Electrons at fillings 2/9, 2/5 and 3/5 of the n = 3 Landau level, in an inversion layer

Spin-polarized electrons on the infinite plane are confined to the n = 3 Landau level, with ν particles per flux quantum. Lengths are in magnetic lengths ℓ, and energies in e²/ℓ. The Coulomb law is averaged over a frozen Fang–Howard profile of density ∝ z² exp(−z/0.15). The pair potential v(r) has the transform v̂(k) = (2π/k)(8 + 1.35k + 0.0675k²)/(8(1 + 0.15k)³). The level's form factor is F = 1 − (3/2)x + (3/8)x² − (1/48)x³, with x = k². We bound ε, the least interaction energy per particle less the uniform mean field, in this projected model.

Bounds are rounded outwards: lower ones and their terms down, and upper ones (the trial states' energies) up. Gaps and percentages come from the printed numbers.

The guiding centres Rⱼ have a structure factor s = ⟨|Σⱼ exp(ik·Rⱼ)|²⟩/N ≥ 0, averaged over angles and without the mean density's peak. Write x = k² and [f] = ∫s f exp(−x/2) dx. A particle has on average aₘ = 2ν − 2(−1)ᵐ + [Lₘ] ≥ 0 partners of relative angular momentum m, with Laguerre's Lₘ(x). The statistics make aₘ = 0 for even m. Pairs of holes can't be negative in number either, so aₘ ≥ 8 − 4/ν for odd m. With U = (1 − (3/2)x + (3/8)x² − (1/48)x³)² v̂/(4π), ε = ε₀ + [U]/2, where ε₀ = −½∫U exp(−x/2) dx = −0.27905, rounded down. Since s ≥ 0, any W ≤ U has [W] ≤ [U]. A certificate is a W whose moment the constraints bound from below. Interval arithmetic proves each inequality for all x > 0.

Those are the pair constraints. For three-fermion operators O, ⟨O†O + OO†⟩ ≥ 0 gives matrix conditions on the same unknowns. T2 is for a pair with odd m and a hole with angular momentum j about it, up to some m + j. Its diagonal is aₘ/4 + [ψ] ≥ 1, where ψ = 2(i!/(i + l)!) xˡ Lᵢ⁽ˡ⁾(x)² exp(−x/2), i = min(m, j) and l = |m − j|. T1 is for three particles, up to some total angular momentum, and starts with 3a₁ + a₃ ≥ 16 − 16/(3ν).

ν = 2/9.
W = 0.0375L₀ + 0.0151L₂ + 0.0055L₃ + 0.0169L₄ + 0.0122L₅ + 0.0238L₆ + 0.007L₇ = 0.118 − 0.3671x + 0.759x²/2 − 0.9161x³/6 + 0.6799x⁴/24 − 0.302x⁵/120 + 0.0728x⁶/720 − 0.007x⁷/5040 ≤ U

x | 0.5 | 0.8 | 2 | 4.2 | 7 | 10 | 15
U | 0.0683 | 0.0004 | 0.1108 | 0.0079 | 0.3121 | 0.5677 | 3.217
W | 0.0119 | −0.0002 | 0.0594 | 0.0077 | 0.2459 | 0.5609 | 2.177

So [W] = 0.1372 − 0.236ν + 0.0055a₃ + 0.0122a₅ + 0.007a₇, and ε ≥ −0.27905 + 0.04237 = −0.23668.

ν = 2/5. Use T2 for m = 5 and j = 4, with ψ = (2/5)x(5 − 10x + 5x² − (5/6)x³ + (1/24)x⁴)² exp(−x/2). The optimum with pair constraints alone violates it, with a₅/4 + [ψ] = 0.644.
W = 0.0214L₀ + 0.0133L₂ + 0.0088L₄ + 0.00525L₅ + 0.0183L₆ + 0.0034L₇ + 0.0058ψ = 0.07045 − 0.22165x + 0.4645x²/2 − 0.5727x³/6 + 0.42855x⁴/24 − 0.18645x⁵/120 + 0.0421x⁶/720 − 0.0034x⁷/5040 + 0.0058ψ ≤ U

x | 0.5 | 0.8 | 2 | 4.6 | 7 | 10.3 | 15
U | 0.0683 | 0.0004 | 0.1108 | 7×10⁻⁶ | 0.3121 | 0.5149 | 3.217
W | 0.0080 | −0.0002 | 0.0339 | −0.0001 | 0.2589 | 0.5114 | 3.200

So [W] = 0.1121 − 0.1409ν + 0.0038a₅ + 0.0034a₇ + 0.0058(a₅/4 + [ψ] − 1), and ε ≥ −0.27905 + 0.02787 = −0.25118.

ν = 3/5. Use T2 for m = 5 and j = 4, with ψ = (2/5)x(5 − 10x + 5x² − (5/6)x³ + (1/24)x⁴)² exp(−x/2). The optimum with pair constraints alone violates it, with a₅/4 + [ψ] = 0.763.
W = 0.0214L₀ + 0.0133L₂ + 0.0088L₄ + 0.00525L₅ + 0.0183L₆ + 0.0034L₇ + 0.0058ψ = 0.07045 − 0.22165x + 0.4645x²/2 − 0.5727x³/6 + 0.42855x⁴/24 − 0.18645x⁵/120 + 0.0421x⁶/720 − 0.0034x⁷/5040 + 0.0058ψ ≤ U

x | 0.5 | 0.8 | 2 | 4.6 | 7 | 10.3 | 15
U | 0.0683 | 0.0004 | 0.1108 | 7×10⁻⁶ | 0.3121 | 0.5149 | 3.217
W | 0.0080 | −0.0002 | 0.0339 | −0.0001 | 0.2589 | 0.5114 | 3.200

So [W] = 0.03716 + 0.0038(a₅ − 4/3) + 0.0034(a₇ − 4/3) + 0.0058(a₅/4 + [ψ] − 1), and ε ≥ −0.27905 + 0.01858 = −0.26047.

Upper bounds come from Hartree–Fock states. Uniform occupation gives νε₀, and each density wave adds its direct energy less its exchange.

State | ν = 2/9 | ν = 2/5 | ν = 3/5
uniform occupation | −0.0620 | −0.1116 | −0.1674
stripes | −0.1967 (period 7.1) | −0.2251 (period 7.1) | −0.2430 (period 7.1)
triangular Wigner crystal | −0.1889 | −0.2089 | −0.2323 (of holes)
triangular crystal of 2-particle bubbles | −0.2130 | −0.2110 | −0.2337 (of holes)
triangular crystal of 3-particle bubbles | −0.1977 | −0.2256 | −0.2434 (of holes)
triangular crystal of 4-particle bubbles | −0.1616 | −0.2276 | −0.2448 (of holes)
triangular crystal of 5-particle bubbles | – | −0.2198 | −0.2396 (of holes)

Optimized lower bounds follow, first from the pair constraints up to a given m, and last with one group of them left out.

Constraints | ν = 2/9 | ν = 2/5 | ν = 3/5 | Time
s ≥ 0 alone | −0.2791 | −0.2791 | −0.2791 | –
m ≤ 1 | −0.2791 | −0.2791 | −0.2791 | 0.05 s
m ≤ 3 | −0.2791 | −0.2791 | −0.2791 | 0.06 s
m ≤ 5 | −0.2791 | −0.2791 | −0.2791 | 0.06 s
m ≤ 7 | −0.2364 | −0.2519 | −0.2610 | 0.1 s
m ≤ 11 | −0.2291 | −0.2512 | −0.2605 | 0.1 s
m ≤ 15 | −0.2289 | −0.2511 | −0.2604 | 0.3 s
m ≤ 19 | −0.2288 | −0.2511 | −0.2604 | 0.3 s
pairs and T1 to 15 | −0.2288 | −0.2471 | −0.2577 | 0.3 s
pairs and T2 to 4 | −0.2288 | −0.2511 | −0.2604 | 0.4 s
pairs and T2 to 10 | −0.2282 | −0.2443 | −0.2559 | 0.9 s
pairs and T1 to 15 and T2 to 16 | −0.2276 | −0.2426 | −0.2548 | 2.3 s
m ≤ 19 without the statistics' zeros | −0.2290 | −0.2512 | −0.2605 | –
m ≤ 19 without aₘ ≥ 0 | −0.2469 | −0.2543 | −0.2604 | –
m ≤ 19 without hole pairs | – | – | −0.2626 | –

With gaps relative to the best trial state's gain over uniform occupation:
At ν = 2/9, −0.2276 ≤ ε ≤ −0.2130 (9.7%); T1 and T2 close 7.6% of the gap that pairs leave.
At ν = 2/5, −0.2426 ≤ ε ≤ −0.2276 (13%); T1 and T2 close 36% of the gap that pairs leave.
At ν = 3/5, −0.2548 ≤ ε ≤ −0.2448 (13%); T1 and T2 close 36% of the gap that pairs leave.

The first amplitudes at the relaxations' optima are uncertified, and 0 means under 0.0005.

m | 1 | 3 | 5 | 7
pseudopotential Vₘ | 0.319 | 0.282 | 0.257 | 0.221
ν = 2/9: aₘ with pair constraints | 0.91 | 0 | 0 | 0
with T1 and T2 | 0.97 | 0 | 0 | 0
in the best trial state | 1.00 | 0.02 | 0.12 | 0.41
ν = 2/5: aₘ with pair constraints | 2.02 | 0.88 | 0 | 0
with T1 and T2 | 1.79 | 0.95 | 0.56 | 0.33
in the best trial state | 1.82 | 1.04 | 0.90 | 1.04
ν = 3/5: aₘ with pair constraints | 2.68 | 1.92 | 1.33 | 1.33
with T1 and T2 | 2.53 | 1.97 | 1.71 | 1.55
in the best trial state | 2.55 | 2.03 | 1.93 | 2.02